Partition function of an Ising spin glass on a 3×5 torus

Spins σ = ±1 on sites a to o have H = −ΣJσσ′ over 30 bonds.
J = 1: bg, bl, ch, cm, fj, fk, gh, gl, ij, in, kl, no
J = −1: ab, ae, ak, cd, eo, jo
J = 3: bc, dn, hm, ko, lm
J = −3: af, de, di, ej, fg, hi, mn
Bound ln Z at kT = 4.

Bounds are rounded outwards (lower ones down, upper ones up), and the gaps between them come from the printed numbers.

As a trial state, keep only the tree af, ak, bc, cm, de, dn, ej, fg, gh, hi, hm, ko, lm, mn. Correlations multiply along it, with t₁ = tanh(1/4) = 0.2449 and t₃ = tanh(3/4) = 0.6351, so the other bonds' J⟨σσ⟩ are: ab via fghmc, −t₁²t₃⁴; ae via fghmnd, −t₁t₃⁶; bg via cmh, t₁²t₃²; bl via cm, t₁t₃²; cd via mn, t₁t₃²; ch via m, t₁t₃; di via nmh, −3t₃⁴; eo via dnmhgfak, t₁²t₃⁷; fj via ghmnde, t₁t₃⁶; fk via a, t₁t₃; gl via hm, t₁t₃²; ij via hmnde, t₃⁶; in via hm, t₃³; jo via ednmhgfak, −t₁²t₃⁸; kl via afghm, −t₁²t₃⁴; no via mhgfak, t₁²t₃⁵. Gibbs–Bogoliubov adds (2t₁t₃ + 3t₁t₃² + t₃³ + t₁²t₃² − 3t₃⁴ − 2t₁²t₃⁴ + t₃⁶ + t₁²t₃⁵ + t₁²t₃⁷ − t₁²t₃⁸)/T to 15 ln 2 + 11 ln cosh(3/4) + 3 ln cosh(1/4), so ln Z ≥ 13.444. Retuning the tree's correlations gives 13.548, with cm moving most, to 0.60.

If a random tree contains each bond with probability ρ, then H is the mean of tree models with couplings J/ρ, and convexity bounds ln Z from above. With the three trees
ae, bc, ch, de, dn, fk, gh, gl, hi, ij, in, ko, mn, no
af, bg, bl, cd, cm, di, ej, fg, fj, hm, jo, ko, lm, mn
ab, af, ak, bc, de, di, dn, ej, eo, fg, hi, hm, kl, lm
equally likely, ln Z ≤ 15 ln 2 + 6 ln cosh(3/4) + 8 ln cosh(9/8) ≤ 16.204. Weighting all spanning trees by Π|J| makes ρ = |J| times the effective resistance: it runs from about 0.25 on in to about 0.73 on ko. The unrounded values give 16.257.

Any n sites can hold Σρ ≤ n − 1, and within that limit the best ρ evens out |J|/ρ. Taking the densest part each time, and then contracting it, gives the bonds among d, h, i, m, n, with Σ|J| = 16 for four tree bonds; then the rest, with Σ|J| = 38 for ten tree bonds. So ln Z ≤ 15 ln 2 + 4 ln cosh(1) + 10 ln cosh(19/20) ≤ 16.095, whatever the signs.

Splitting Z by the relative signs of some spins merges them into one, which feels the sum of their fields. Each line bounds one branch's ln Z with its own best ρ, after any constant ΣJσσ′/T among the merged spins.
i = n: field −3h + j − 3m + o; 1/4 + 14 ln 2 + 2 ln cosh(9/8) + 11 ln cosh(19/22) ≤ 14.6934
i = −n: field −6d − 3h + j + 3m − o; −1/4 + 14 ln 2 + ln cosh(3/2) + 2 ln cosh(9/8) + 10 ln cosh(19/20) ≤ 15.3361
i = n = h: field c + g + j + o; −1/2 + 13 ln 2 + 12 ln cosh(19/24) ≤ 11.9338
i = n = −h: field −c − g + j − 6m + o; 1 + 13 ln 2 + ln cosh(3/2) + 11 ln cosh(19/22) ≤ 14.5416
i = −n = h: field c − 6d + g + j + 6m − o; −1 + 13 ln 2 + 2 ln cosh(3/2) + 10 ln cosh(19/20) ≤ 13.6842
i = −n = −h: field −c − 6d − g + j − o; 1/2 + 13 ln 2 + ln cosh(3/2) + 2 ln cosh(7/8) + 9 ln cosh(31/36) ≤ 14.0417
i = n = h = e: field −a + c − 3d + g − 2j; −1/2 + 12 ln 2 + 11 ln cosh(17/22) ≤ 10.820
i = n = h = −e: field a + c + 3d + g + 4j + 2o; −1/2 + 12 ln 2 + ln cosh(1) + 10 ln cosh(17/20) ≤ 11.498
i = n = −h = e: field −a − c − 3d − g − 2j − 6m; 1 + 12 ln 2 + ln cosh(3/2) + 7 ln cosh(6/7) + 3 ln cosh(5/6) ≤ 13.420
i = n = −h = −e: field a − c + 3d − g + 4j − 6m + 2o; 1 + 12 ln 2 + ln cosh(3/2) + ln cosh(1) + 9 ln cosh(17/18) ≤ 14.137
i = −n = h = e: field −a + c − 9d + g − 2j + 6m − 2o; −1 + 12 ln 2 + ln cosh(9/4) + ln cosh(3/2) + 9 ln cosh(11/12) ≤ 13.088
i = −n = h = −e: field a + c − 3d + g + 4j + 6m; −1 + 12 ln 2 + ln cosh(3/2) + ln cosh(1) + 7 ln cosh(25/28) + 2 ln cosh(7/8) ≤ 11.775
i = −n = −h = e: field −a − c − 9d − g − 2j − 2o; 1/2 + 12 ln 2 + ln cosh(9/4) + 10 ln cosh(33/40) ≤ 13.461
i = −n = −h = −e: field a − c − 3d − g + 4j; 1/2 + 12 ln 2 + ln cosh(1) + 10 ln cosh(4/5) ≤ 12.160
The table sums Z over these branches and those of further splits, giving each its own retuned tree for the lower bound. The spins are picked greedily for the upper bound, in an untimed search. Gaps are relative to ln Z − 15 ln 2, which by enumeration is 3.523.
spins merged | ln Z ≥ | ln Z ≤ | gap | time
in | 13.517 | 15.759 | 64% | 0.2 s
inh | 13.682 | 15.286 | 46% | 0.3 s
inhe | 13.675 | 15.126 | 41% | 0.5 s
inhef | 13.773 | 14.914 | 32% | 1 s
inhefl | 13.819 | 14.681 | 24% | 1 s
inheflb | 13.866 | 14.422 | 16% | 2 s
inheflbc | 13.876 | 14.213 | 9.6% | 4 s

Of five rings of 3 bonds, din and ejo are frustrated; of 15 rings of 4 bonds, abgf, aejf, aeok, cdih, deji, fglk, fjok and ijon are frustrated. Enumeration gives the levels −40 (×2), −36 (×14), −32 (×66), −28 (×200), … and ln Z = 13.920. Bethe's choice ρ = 1 gives 14.053. At other temperatures, without branching, ln Z is bounded as follows.
T | tree ≥ | exact | reweighted ≤
16 | 10.59 | 10.64 | 10.81
8 | 11.19 | 11.35 | 11.97
2 | 21.49 | 21.76 | 27.99
1 | 40.79 | 40.82 | 54.70